Completing the square for a sextic potential in three dimensions

(a) A particle in three dimensions has H = −∇² + V with V = r⁶ − r⁴ − 9r² (ħ²/2m = 1). E₀ is its lowest energy with angular momentum ℓ = 1. Bound E₀ from below by factorizing H, and from above by a trial state.
(b) As in (a), with V = 2r⁶ − r⁴ − 9r².
(c) As in (a), with V = 4r⁶ − r⁴ − 9r².

Bounds are rounded outwards (lower ones down, upper ones up). Gaps, and the percentages by which bounds miss, come from the rounded numbers as printed.

(a) Writing ψ = rYf(r), with Y a spherical harmonic, makes f a radial function in 5 dimensions, with ∇²f = f″ + 4f′/r and weight r⁴.

For real W(r), integrating ‖f′ + Wf‖² by parts gives H = A†A + U, with A = d/dr + W and U = V + div W − W², where div W = W′ + 4W/r (it is enough to treat f that vanish near r = 0). As A†A ≥ 0, E₀ ≥ inf U, and a number lies under U if the difference can be written with no negative term.

With W = ar³, U = (1 − a²)r⁶ − r⁴ + (7a − 9)r², and inf U is largest near a = 0.660. For W = 2r³/3,
  div W = 14r²/3 and W² = 4r⁶/9
  U = 5r⁶/9 − r⁴ − 13r²/3
  U + 17/2 = 5r⁶/9 − r⁴ − 13r²/3 + 17/2 = (r² − 7/3)²(5r²/9 + 25/27) + (2/3)(r² − 41/18)² ≥ 0
so E₀ ≥ −17/2 = −8.5.

With W = br³ + ar, U = (1 − b²)r⁶ − (2ab + 1)r⁴ + (−a² + 7b − 9)r² + 5a, and inf U is largest near a = −0.828 and b = 1.00. For W = r³ − 4r/5,
  div W = 7r² − 4 and W² = r⁶ − 8r⁴/5 + 16r²/25
  U = 3r⁴/5 − 66r²/25 − 4
  U + 863/125 = 3r⁴/5 − 66r²/25 + 363/125 = (3/5)(r² − 11/5)² ≥ 0
so E₀ ≥ −863/125 > −6.91.

Upper bound. The mean energy of any trial state is at least E₀. Take f = φ = r³ e^(−3r²/2), so that f′/φ = 3/r − 3r. Averaging over the normalized φ², ⟨rⁿ⁺²⟩/⟨rⁿ⟩ = (n + 11)/6, so ⟨1/r²⟩ = 2/3, ⟨r²⟩ = 11/6, ⟨r⁴⟩ = 143/36 and ⟨r⁶⟩ = 715/72. Then
  kinetic = ⟨9r² − 18 + 9/r²⟩ = 33/2 − 18 + 6 = 9/2
  potential = ⟨r⁶ − r⁴ − 9r²⟩ = 715/72 − 143/36 − 33/2 = −253/24
and E₀ ≤ 9/2 − 253/24 = −145/24 < −6.04.

So −6.91 ≤ E₀ ≤ −6.04, a gap of 12% of the height above the bottom of the well (7.56). Numerically (uncertified) E₀ ≈ −6.493. On the same scale the lower bounds −8.50 and −6.91 miss it by 27% and 5.5%, and the upper by 6.0%. In the numerical state, and for the last W, ⟨A†A⟩ makes up 3% of E₀ + 863/125 and ⟨U + 863/125⟩ the other 97%.

(b) With W = ar³, U = (2 − a²)r⁶ − r⁴ + (7a − 9)r², and inf U is largest near a = 1.25. For W = 5r³/4,
  div W = 35r²/4 and W² = 25r⁶/16
  U = 7r⁶/16 − r⁴ − r²/4
  U + 47/40 = 7r⁶/16 − r⁴ − r²/4 + 47/40 = (r² − 8/5)²(7r²/16 + 31/280) + (81/280)(r² − 79/45)² ≥ 0
so E₀ ≥ −47/40 > −1.18.

With W = br³ + ar, U = (2 − b²)r⁶ − (2ab + 1)r⁴ + (−a² + 7b − 9)r² + 5a, and inf U is largest near a = −0.167 and b = 1.35. For W = 27r³/20 − 13r/80,
  div W = 189r²/20 − 13/16 and W² = 729r⁶/400 − 351r⁴/800 + 169r²/6400
  U = 71r⁶/400 − 449r⁴/800 + 2711r²/6400 − 13/16
  U + 17/20 = (r² − 13/8)²(71r²/400 + 12/845) + 77r⁴/54080 + 69r²/66560 ≥ 0
so E₀ ≥ −17/20 = −0.85.

Upper bound. The state f = e^(−ar²/2) has ⟨rⁿ⁺²⟩/⟨rⁿ⟩ = (n + 5)/(2a), and kinetic energy 5a/2. So ⟨H⟩ = 5a/2 + 315/(4a³) − 35/(4a²) − 45/(2a), which has a minimum near a = 2.33, and a = 2 gives E₀ ≤ 5 + 315/32 − 35/16 − 45/4 = 45/32 < 1.41.

A more flexible state does better. Take f = (1 + 8r²)φ with φ = e^(−7r²/4), so that f′/φ = 25r/2 − 28r³. Averaging over the normalized φ², ⟨rⁿ⁺²⟩/⟨rⁿ⟩ = (n + 5)/7, so ⟨r²⟩ = 5/7, ⟨r⁴⟩ = 5/7, ⟨r⁶⟩ = 45/49, ⟨r⁸⟩ = 495/343 and ⟨r¹⁰⟩ = 6435/2401. Then
  norm = ⟨64r⁴ + 16r² + 1⟩ = 320/7 + 80/7 + 1 = 407/7
  kinetic = ⟨784r⁶ − 700r⁴ + 625r²/4⟩ = 720 − 500 + 3125/28 = 9285/28
  potential = ⟨128r¹⁰ − 32r⁸ − 590r⁶ − 145r⁴ − 9r²⟩ = 823680/2401 − 15840/343 − 26550/49 − 725/7 − 45/7 = −852260/2401
and E₀ ≤ (9285/28 − 852260/2401)/(407/7) < −0.40.

So −0.85 ≤ E₀ ≤ −0.40, a gap of 5.4% of the height above the bottom of the well (8.31). Numerically (uncertified) E₀ ≈ −0.758. On the same scale the lower bounds −1.18 and −0.85 miss it by 5.1% and 1.1%, and the upper bounds 1.41 and −0.40 by 26% and 4.3%. In the numerical state, and for the last W, ⟨A†A⟩ makes up 1% of E₀ + 17/20 and ⟨U + 17/20⟩ the other 99%.

(c) With W = ar², U = 4r⁶ − (a² + 1)r⁴ − 9r² + 6ar, and inf U is largest near a = 2.88. For W = 2r²,
  div W = 12r and W² = 4r⁴
  U = 4r⁶ − 5r⁴ − 9r² + 12r
  U = r(r − 1)²(4r³ + 8r² + 7r + 4) + 2r(r − 2)² ≥ 0
so E₀ ≥ 0.

Upper bound. The state f = e^(−ar²/2) has ⟨rⁿ⁺²⟩/⟨rⁿ⟩ = (n + 5)/(2a), and kinetic energy 5a/2. So ⟨H⟩ = 5a/2 + 315/(2a³) − 35/(4a²) − 45/(2a), which has a minimum near a = 3.04, and a = 3 gives E₀ ≤ 15/2 + 35/6 − 35/36 − 15/2 = 175/36 < 4.87.

A more flexible state does better. Take f = (1 + 9r²/2)φ with φ = e^(−9r²/4), so that f′/φ = 9r/2 − 81r³/4. Averaging over the normalized φ², ⟨rⁿ⁺²⟩/⟨rⁿ⟩ = (n + 5)/9, so ⟨r²⟩ = 5/9, ⟨r⁴⟩ = 35/81, ⟨r⁶⟩ = 35/81, ⟨r⁸⟩ = 385/729 and ⟨r¹⁰⟩ = 5005/6561. Then
  norm = ⟨81r⁴/4 + 9r² + 1⟩ = 35/4 + 5 + 1 = 59/4
  kinetic = ⟨6561r⁶/16 − 729r⁴/4 + 81r²/4⟩ = 2835/16 − 315/4 + 45/4 = 1755/16
  potential = ⟨81r¹⁰ + 63r⁸/4 − 749r⁶/4 − 82r⁴ − 9r²⟩ = 5005/81 + 2695/324 − 26215/324 − 2870/81 − 5 = −4150/81
and E₀ ≤ (1755/16 − 4150/81)/(59/4) = 75755/19116 < 3.97.

So 0.00 ≤ E₀ ≤ 3.97, a gap of 41% of the height above the bottom of the well (9.74). Numerically (uncertified) E₀ ≈ 3.717. On the same scale the lower bound misses it by 38%, and the upper bounds 4.87 and 3.97 by 12% and 2.6%. In the numerical state, ⟨A†A⟩ makes up 12% of E₀ and ⟨U⟩ the other 88%.